Temple's bound with a proved gap for a hexagonal antiprism in the Hubbard model

The 12 sites have one orbital each, and the 24 bonds are 1–2–…–12, 1–3, 1–11, 1–12, 2–4, 2–12, 3–5, 4–6, 5–7, 6–8, 7–9, 8–10, 9–11 and 10–12. The Hamiltonian is H = −t Σ hᵢⱼ + U Σ nᵢ↑nᵢ↓, where hᵢⱼ = Σσ (c†ᵢσ cⱼσ + h.c.) hops along a bond. Here t = −1 and U = 3, so energies are in units of |t|.

With four electrons and total spin 0, this finite lattice model has 1,716 multiplets, with energies E₀ ≤ E₁ ≤ …. We bound E₀ from both sides, using only products of the Hamiltonian with vectors.

Bounds are rounded outwards: lower ones (including Temple's ρ) down, and upper ones (the mean energies) up, after a tiny safety margin that can shift even round values. Differences and percentages come from the printed numbers.

Temple's inequality says that a state with mean energy m and variance σ² gives E₀ ≥ m − σ²/(ρ − m), provided that m < ρ ≤ E₁. It follows from ⟨(H − E₀)(H − ρ)⟩ ≥ 0. A Ritz value for E₁ is an upper bound, so it can't serve as ρ. But the repulsion is positive, so no level Eⱼ falls as U grows, and at U = 0 all are known. The one-electron levels are −2 (four times), −0.732 (twice), 0 (three times), 2.732 (twice) and 4. Listing their occupations from the lowest up, the free singlets begin:

level | occupations | energy
E₀–E₁₉ | 211, 22, 202, … | −8.000
E₂₀–E₅₉ | 21001, 210001, 20101, … | −6.732

The free E₁ gives ρ = −8.001, but at U = 3 the best trial state has m = −7.751986, which is above it. So start from E₂₀ ≥ −6.733 and raise U in steps, with the start and the steps planned from the numerical low spectrum up to the final U. Eⱼ ≥ x means that at most j levels lie below x, so finding i of them in a window under x leaves at most j − i below the window, there and at all larger U. Residuals verify each value to 10⁻⁴ (0.05 s in all, without the planning).

U | known | eigenvalues found below that | conclusion
2.7 | E₂₀ ≥ −6.733 | −6.7530 | E₁₉ ≥ −6.754
3 | E₁₉ ≥ −6.754 | −7.0440, −7.0440, −7.0713, −7.0807, −7.0807, −7.0948, −7.2461, −7.2461, −7.2605, −7.2605, −7.4114, −7.4114, −7.4133, −7.4208, −7.4540, −7.4540, −7.5964, −7.5964 | E₁ ≥ −7.597

So ρ = −7.597 is valid at U = 3. The trial states are Lanczos vectors grown from the best combination of the 20 lowest free singlets, which has Σ⟨nᵢ↑nᵢ↓⟩ = 0.1667, and so m ≈ −8.000 + 3×0.1667. The tridiagonal matrix begins with −7.50, −0.51, 0.74, 3.72, 3.71 on its diagonal and 1.21, 2.80, 5.13, 4.45 beside it. Lehmann's bound is Temple's for the vector of the same Krylov space that makes it highest. Widths are shares of the 0.253 that m gains in all.

Lanczos steps | m ≥ E₀ | σ² | ρ − m | Temple | width | Lehmann | width
0 | −7.499 | 1.46 | −0.098 | no bound | – | no bound | –
1 | −7.70286 | 0.2156 | 0.10586 | −9.74 | 805% | −9.54 | 726%
2 | −7.731 | 0.102 | 0.134 | −8.50 | 304% | −8.24 | 201%
3 | −7.7447 | 0.0318 | 0.1477 | −7.97 | 89% | −7.90 | 61%
4 | −7.748 | 0.0143 | 0.151 | −7.843 | 38% | −7.805 | 23%
6 | −7.750 | 0.00354 | 0.153 | −7.774 | 9.5% | −7.763 | 5.1%
8 | −7.7514 | 0.00108 | 0.1544 | −7.7584 | 2.8% | −7.7546 | 1.3%
10 | −7.7517 | 0.000658 | 0.1547 | −7.7560 | 1.7% | −7.7531 | 0.55%
12 | −7.751927 | 0.000123 | 0.154927 | −7.75273 | 0.32% | −7.75232 | 0.16%
15 | −7.751962 | 0.000047 | 0.154962 | −7.75227 | 0.12% | −7.752033 | 0.028%
20 | −7.751986 | 0.00000080 | 0.154986 | −7.751992 | 0.0024% | −7.751990 | 0.0016%

Taking E₀ ≈ −7.751986, after three steps the upper bound is off by 0.0073 and Temple's by 0.22. The inequality allows the admixed states to sit at ρ, 0.155 above E₀, while their typical excitation energy σ²/(m − E₀) is 0.0318/0.0073 ≈ 4.4. Temple's last bound is −7.751992, and Lehmann's best gives −7.751990 ≤ E₀ ≤ −7.751986. This singlet is nondegenerate, with the next at least 0.154986 higher.